Ground-state bootstrap of two coupled Kerr oscillators

Bosonic modes a and b have, with no cut-off on the number of quanta,
  H = a†²a² − a†a + 0.5b†²b² + b†b + 0.25(a†b†a + a†ab) + (a†b + b†a).
Bound its lowest eigenvalue E₀ on both sides.

Bounds, including derived ones, are rounded outwards (lower ones down, upper ones up). Widths and growth factors come from the printed numbers, and keep two significant digits.

Means are taken in a ground state, averaged over complex conjugation, so they are real. The equations of motion are
  [a, H] = 2a†a² + 0.25b†a + 0.25ab − a + b
  [b, H] = b†b² + 0.25a†a + a + b
Stationarity, ⟨[O, H]⟩ = 0, gives
  O = a: 2⟨a†a²⟩ + 0.25⟨ab⟩ + 0.25⟨b†a⟩ − ⟨a⟩ + ⟨b⟩ = 0
  O = b: ⟨b†b²⟩ + 0.25⟨a†a⟩ + ⟨a⟩ + ⟨b⟩ = 0
  O = a²: 4⟨a†a³⟩ + 0.5⟨a²b⟩ + 0.5⟨b†a²⟩ + 2⟨ab⟩ = 0
  O = a†b: −2⟨a†b†a²⟩ + ⟨b†²ab⟩ + 0.25⟨a†a²⟩ − 0.25⟨b†ab⟩ − 0.25⟨b†²a⟩ + ⟨a†a⟩ + 2⟨b†a⟩ − ⟨b†b⟩ = 0
  O = ab: 2⟨a†a²b⟩ + ⟨b†ab²⟩ + 0.25⟨a†a²⟩ + 0.25⟨ab²⟩ + 0.25⟨b†ab⟩ + ⟨a²⟩ + ⟨b²⟩ + 0.25⟨a⟩ = 0
No operator lowers the ground energy, so ⟨O†[H, O]⟩ ≥ 0:
  O = a: −2⟨a†²a²⟩ − 0.5⟨a†ab⟩ + ⟨a†a⟩ − ⟨b†a⟩ ≥ 0
  O = a†: 2⟨a†²a²⟩ + 0.5⟨a†ab⟩ + 3⟨a†a⟩ + ⟨b†a⟩ + 0.5⟨b⟩ − 1 ≥ 0
  O = b: −⟨b†²b²⟩ − 0.25⟨a†ab⟩ − ⟨b†a⟩ − ⟨b†b⟩ ≥ 0
  O = b†: ⟨b†²b²⟩ + 0.25⟨a†ab⟩ + ⟨b†a⟩ + 3⟨b†b⟩ + 1 ≥ 0
  O = a†a: −⟨b†a⟩ ≥ 0
  O = a†b: 2⟨a†²b†a²b⟩ − ⟨a†b†²ab²⟩ − 0.25⟨a†²a²b⟩ + 0.5⟨a†b†ab²⟩ − ⟨a†b†a²⟩ + 2⟨a†b†ab⟩ + ⟨b†²ab⟩ − ⟨b†²b²⟩ − 0.5⟨a†ab⟩ + 0.5⟨b†b²⟩ − ⟨b†a⟩ − 2⟨b†b⟩ ≥ 0

For a short certificate, H equals −2.45 + v†Gv, where the positive pivots of G's Gaussian elimination show that it is a sum of squares:
  v = (b†b, a†a, b, a, b†, a†, 1), G = [0.5, 0, −0.125, −0.044, 0.125, 0.044, −0.449; 0, 1, 0.278, 0.163, −0.028, −0.163, −1.38; −0.125, 0.278, 1.3608, 0.982, 0, −0.014, −0.059; −0.044, 0.163, 0.982, 0.725, 0.014, 0, −0.029; 0.125, −0.028, 0, 0.014, 0.0372, 0.018, −0.066; 0.044, −0.163, −0.014, 0, 0.018, 0.035, 0.192; −0.449, −1.38, −0.059, −0.029, −0.066, 0.192, 2.3778], pivots ≈ 0.50, 1.0, 1.3, 0.010, 0.0039, 0.0027, 0.034
So E₀ ≥ −2.45.

By themselves, squares O†O with O above degree 2 add nothing, since their leading terms can't cancel. They count in the rows that impose both ⟨O†O⟩ ≥ 0 and ⟨O†[H, O]⟩ ≥ 0. The table has the least and greatest ⟨H⟩ that the constraints allow, for all O up to a degree, from exactly checked semidefinite duals. The width between them is relative to 0.801, the best upper bound's gain over the best coherent state, whose energy is about −1.164.

constraints | free moments | lower | upper | width | seconds
squares only | 37 | −2.002 | none | — | 0.03
both, degree 2 | 52 | −1.994 | −0.776 | 1.5 | 0.1
both, degree 3 | 121 | −1.9648027 | −1.954 | 0.013 | 1
both, degree 4 | 229 | −1.964797624 | −1.964797623 | 1.2×10⁻⁹ | 32

A trial state with 30 oscillator states a mode gives E₀ ≤ −1.964797623. With constraints left out at degree 3, each bound's distance from the opposite end of the best interval, [−1.964797624, −1.964797623], grows by the factor in brackets:

restriction | lower | upper
O above degree 2 only annihilates | −1.982 (×3400) | −1.044 (×85)
O above degree 2 has at most one creation operator | −1.9674 (×510) | −1.458 (×47)
no O above degree 2 mixes modes | −1.976 (×2200) | −1.673 (×27)
⟨O†[H, O]⟩ ≥ 0 only to degree 2, stationarity kept | −1.96532 (×100) | −1.488 (×44)
⟨O†O⟩ only to degree 2 | −1.977 (×2400) | −1.927 (×3.5)

With ⟨H⟩ at most the trial state's energy, the constraints bound other means, beside uncertified values.

mean of | certified at degree 3 | an optimum with squares only
a†a | [1.49243, 1.49250] | 1.48
b†b | [0.81542, 0.81552] | 0.79
a†²a² | [1.12916, 1.12929] | 1.05
a† + a | [1.76458, 1.76510] | 1.61
a†² + a² | [0.73938, 0.73959] | 0.58
a†b + b†a | [−2.04812, −2.04799] | −2.00
a†b† + ab | [−0.98935, −0.98906] | −0.83
a†b†ab | [0.98102, 0.98124] | 0.97

The best coherent state, rounded to a = 1 and b = −0.8, gives E₀ ≤ −1.155. On the Fock states |1, 0⟩, |1, 1⟩, |1, 2⟩, |2, 0⟩, |2, 1⟩,
  H = [−1, 0.25, 0, 0, 0; 0.25, 0, 0.25√2, √2, 0; 0, 0.25√2, 2, 0, 2; 0, √2, 0, 0, 0.5; 0, 0, 2, 0.5, 1],
and the vector (0.39, −1, 0.35, 1, −0.45) gives E₀ ≤ −1.63. The ratio ⟨a†²a²⟩/⟨a†a⟩² is in [0.5069, 0.5071], so the number distribution is narrower than Poisson's. The covariance of a†a and b†b is negative, in [−0.23615, −0.23571].